Effective mass along ∇z from the ground state's density, in a rhombohedral lattice with space group R3m

In the infinite continuum, H = −∇² + (∇²√ρ)/√ρ has ground state √ρ, where

ρ = 1 − 0.2 C₁ − 0.15 C₂
C₁ = cos(x + z) + cos(y − z) + cos(x − y − z)
C₂ = sin(x − 2z) − sin(y + 2z) − sin(x − y + 2z)

The coordinates are the phases of the reciprocal basis vectors, in which ∇² = ∂x² + ∂x∂y + ∂y² + 0.75∂z². For small k along ∇z the lowest band is φ|k|². Bound φ = m/m*, which is also a mean-field condensate's superfluid fraction at this density.

Bounds are rounded outwards (lower ones down, upper ones up). Percentages come from the printed numbers.

For periodic u, the state √ρ exp(iκ(z + u)) has energy κ²J, where J = ⟨ρ|∇(z + u)|²⟩ is a mean over the cell. The best u is exact to order κ², so φ = min J/0.75. Subdividing the cell proves 0.08 ≤ ρ ≤ 1.92, so φ ≥ 0.08. By Cauchy–Schwarz, any conserved current also gives a lower bound. A uniform one gives φ ≥ 1/⟨1/ρ⟩ ≥ 0.85, and straight streamlines (Leggett) the mean of each line's harmonic mean, φ ≥ 0.87. At fixed z, ρ averages to 1, so no u(z) improves on φ ≤ 1.

Any u has a residual r = ∇·ρ∇(z + u), and correcting it would lower J by exactly ⟨r (−∇·ρ∇)⁻¹ r⟩. Replacing ρ there by its extremes puts the minimum between J − R/0.08 and J − R/1.92, where R = ⟨r (−∇²)⁻¹ r⟩. These ten waves are needed, with −∇²f = tf:

wave | t | mean square
f₁ = sin(x + z) − sin(y − z) − sin(x − y − z) | 1.75 | 3/2
f₂ = cos(x − 2z) + cos(y + 2z) + cos(x − y + 2z) | 4 | 3/2
f₃ = cos(x + z) + cos(y − z) + cos(x − y − z) | 1.75 | 3/2
f₄ = sin(x − 2z) − sin(y + 2z) − sin(x − y + 2z) | 4 | 3/2
f₅ = cos(2x − z) + cos(2y + z) + cos(2x − 2y + z) | 4.75 | 3/2
f₆ = cos 3z | 6.75 | 1/2
f₇ = sin(2x + 2z) − sin(2y − 2z) − sin(2x − 2y − 2z) | 7 | 3/2
f₈ = [cos(2x − y) + cos(x − 2y) + cos(x + y)] cos 3z | 9.75 | 3/4
f₉ = sin(x + 4z) − sin(y − 4z) − sin(x − y − 4z) | 13 | 3/2
f₁₀ = sin(2x − 4z) − sin(2y + 4z) − sin(2x − 2y + 4z) | 16 | 3/2

∇z·∇C₁ = −0.75 f₁ and ∇z·∇C₂ = −1.5 f₂. So u = 0 has r = 0.15 f₁ + 0.225 f₂ and R = 0.15²×(3/2)/1.75 + 0.225²×(3/2)/4 ≈ 0.03827, giving 0.362 ≤ φ ≤ 0.974, which gains nothing from below. Next vary u in f₁ and f₂.

−∇·(C₁∇f₁) = −2 f₄ + (7/4) f₇
−∇·(C₂∇f₁) = (1/4) f₃ − (5/8) f₅ + (27/8) f₆ + (15/4) f₈
−∇·(C₁∇f₂) = 2 f₃ + (7/4) f₅ + (27/4) f₆ + 6 f₈
−∇·(C₂∇f₂) = −(13/2) f₉ + 4 f₁₀

With coefficients c₁ and c₂, J = 0.75 − 0.45 c₁ − 0.675 c₂ + 2.625 c₁² + 6 c₂². Near its minimum, u = 0.086 f₁ + 0.056 f₂ has J ≈ 0.7117 and
r = −0.0005 f₁ + 0.001 f₂ + 0.025625 f₃ − 0.0344 f₄ + 0.0115375 f₅ + 0.1191375 f₆ + 0.0301 f₇ + 0.115575 f₈ − 0.0546 f₉ + 0.0336 f₁₀.
Then R ≈ 0.00377 (its largest parts being 28% from f₆, 27% from f₈ and 15% from f₃), so 0.886 ≤ φ ≤ 0.947. The best u has the symmetry of ∇z·∇ρ, and all such waves up to a cutoff give:

symmetrized waves in u | J/0.75 ≤ | φ ≥ | φ ≤ | width/(1 − φ) | time
5 with t ≤ 4 | 0.948 | 0.898 | 0.946 | 82% | 1 ms
13 with t ≤ 7.75 | 0.946 | 0.914 | 0.945 | 53% | 0.9 ms
32 with t ≤ 16 | 0.9428 | 0.9364 | 0.9425 | 10% | 5 ms
75 with t ≤ 31 | 0.9421 | 0.9408 | 0.9420 | 2.1% | 2 ms
170 with t ≤ 55.75 | 0.94186 | 0.94162 | 0.94185 | 0.40% | 8 ms
379 with t ≤ 100 | 0.941822 | 0.941792 | 0.941821 | 0.050% | 31 ms
665 with t ≤ 150.75 | 0.9418174 | 0.9418114 | 0.9418172 | 0.010% | 64 ms

So 1.0617771 ≤ m*/m ≤ 1.0617838. Second order in ρ − 1 gives 1 − 0.03827/0.75, which is provably too high, by about 12% of 1 − φ. Along ∇x, φ lies in [0.9772, 0.9773], so that direction is lighter.

Changing the modulation gives:

ρ | second order | certified φ
1 − 0.1 C₁ − 0.075 C₂ | 0.9872 | [0.9869, 0.9870]
1 − 0.15 C₂ | 0.9747 | [0.9740, 0.9741]
1 − 0.2 C₁ | 0.9743 | [0.9733, 0.9734]